The order of the levels of a Klapisch-type model potential

In the continuum in three dimensions, H = −½∇² + V(r) in atomic units, with V(r) = −(1 + 10e^(−4r) + 10r e^(−2r))/r. A level's label starts with its number of radial nodes plus ℓ + 1. In what order do the lowest levels come, and how short a proof does each step have?

Bounds are rounded outwards (lower ones down, upper ones up), and each staircase's heights away from the curve that it bounds, sometimes with an extra margin. Gaps between levels come from the printed numbers.

At a fixed energy ε, w = √r times the radial function obeys w″ = Qw in the variable ln r, with Q = (ℓ + ½)² + 2r²(V − ε). By Sturm's theorem its zeros count the sector's levels below ε, and raising Q can only remove zeros. So a staircase above Q can prove that one level is below ε, and a staircase below Q that the next is above. The table lists consecutive levels from a validated integration, with the running number of states, not counting spin. It then gives the gap to the next level, between the middles of their intervals and relative to the lower one's binding energy, a separating ε, and the fewest steps found for the two staircases, with at most 60 each and round radii.

level | E between | states | gap | ε | steps
1s | −37.11 and −37.10 | 1 | 93% | −8 | 4 + 5
2s | −2.489 and −2.488 | 2 | 42% | −1.8 | 25 + 14
2p | −1.439 and −1.438 | 5 | 84% | −0.6 | 7 + 8
3s | −0.2254 and −0.2253 | 6 | 46% | −0.15 | 15 + 15
3p | −0.1228 and −0.1227 | 9 | 36% | −0.1 | 11 + 15
4s | −0.07844 and −0.07843 | 10 | 28% | −0.063 | 19 + 5
3d | −0.05649 and −0.05648 | 15 | 3.8% | – | none found
4p | −0.05435 and −0.05434 | 18 | 26% | −0.047 | 19 + 26
5s | −0.04008 and −0.04007 | 19 | – | – | –

Two of these pairs of staircases are written out below. On a step of height ±k², let a be k times its length in ln r. Then y = w′/w becomes k(y + k tanh a)/(k + y tanh a) for +k², and k(y − k tan a)/(k + y tan a) for −k². A finite first step starts w at y = k, and the last step adds a zero if it's entered with y < −k. A wall is an infinitely high step, which starts w at zero or ends the count. Each row gives the radius where a step ends, its height (proved in interval arithmetic), a, the new y and the zeros so far. The proof itself uses unrounded a and y.

For 3p < −0.1, Q = 2.25 − 2r + 0.2r² − 20r²e^(−2r) − 20r e^(−4r), and a staircase above Q must give at least two zeros:
r | height | a | y | zeros
0.1 | 2.26 | – | 1.503 | 0
0.175 | 0.55 | 0.4150 | 0.9992 | 0
0.26 | −0.26 | 0.2019 | 0.6387 | 0
0.36 | −0.89 | 0.3070 | 0.2796 | 0
0.5 | −1.41 | 0.3901 | −0.1902 | 0
0.72 | −1.89 | 0.5013 | −1.021 | 0
6.3 | −2.34 | 3.318 | −1.468 | 1
8.1 | −0.82 | 0.2276 | −2.687 | 1
10.5 | 3.31 | 0.4721 | −5.388 | 1
16.5 | 23.71 | 2.201 | 7.983 | 2
∞ | wall | – | – | 2

For 4s > −0.1, Q = 0.25 − 2r + 0.2r² − 20r²e^(−2r) − 20r e^(−4r), and a staircase below Q must give at most three zeros:
r | height | a | y | zeros
0.005 | 0.14 | – | 0.3742 | 0
0.012 | −0.01 | 0.08755 | 0.2751 | 0
0.02 | −0.17 | 0.2106 | 0.1636 | 0
0.0295 | −0.35 | 0.2299 | 0.02357 | 0
0.041 | −0.56 | 0.2463 | −0.1633 | 0
0.058 | −0.85 | 0.3198 | −0.4978 | 0
0.08 | −1.18 | 0.3493 | −1.073 | 0
0.12 | −1.7 | 0.5287 | −3.531 | 0
0.35 | −3.37 | 1.965 | 0.1568 | 1
0.52 | −3.95 | 0.7868 | −1.702 | 1
7.6 | −4.78 | 5.864 | −0.5399 | 3
9.1 | −3.4 | 0.3321 | −1.308 | 3
11 | −1.39 | 0.2236 | −2.108 | 3
14 | 2.44 | 0.3767 | −3.004 | 3
∞ | 11.44 | – | k ≈ 3.382 | 3

For 4s < −0.063, Q = 0.25 − 2r + 0.126r² − 20r²e^(−2r) − 20r e^(−4r), and a staircase above Q must give at least four zeros:
r | height | a | y | zeros
0.0099 | 0.26 | – | 0.5099 | 0
0.0215 | 0.04 | 0.1551 | 0.3883 | 0
0.034 | −0.19 | 0.1998 | 0.2542 | 0
0.047 | −0.43 | 0.2123 | 0.1042 | 0
0.064 | −0.66 | 0.2508 | −0.1007 | 0
0.085 | −0.94 | 0.2751 | −0.3857 | 0
0.115 | −1.25 | 0.3380 | −0.8860 | 0
0.3 | −1.64 | 1.228 | 4.768 | 1
0.43 | −3.13 | 0.6369 | 1.156 | 1
0.6 | −3.69 | 0.6399 | −0.1896 | 1
1.05 | −4.16 | 1.141 | −5.827 | 1
5.9 | −4.72 | 3.750 | 8.449 | 3
10 | −7.14 | 1.410 | −0.3913 | 3
11.5 | −6.08 | 0.3446 | −1.353 | 3
13 | −4.45 | 0.2586 | −2.302 | 3
15 | −1.39 | 0.1687 | −3.751 | 3
18 | 5.08 | 0.4109 | −8.157 | 3
26.5 | 35.74 | 2.312 | 6.791 | 4
∞ | wall | – | – | 4

For 3d > −0.063, Q = 6.25 − 2r + 0.126r² − 20r²e^(−2r) − 20r e^(−4r), and a staircase below Q must give no zeros:
r | height | a | y | zeros
3.1 | 0.87 | – | 0.9327 | 0
4.8 | −0.48 | 0.3029 | 0.5041 | 0
12.5 | −1.69 | 1.244 | −1.555 | 0
17 | 0.93 | 0.2965 | −2.384 | 0
∞ | 8.66 | – | k ≈ 2.943 | 0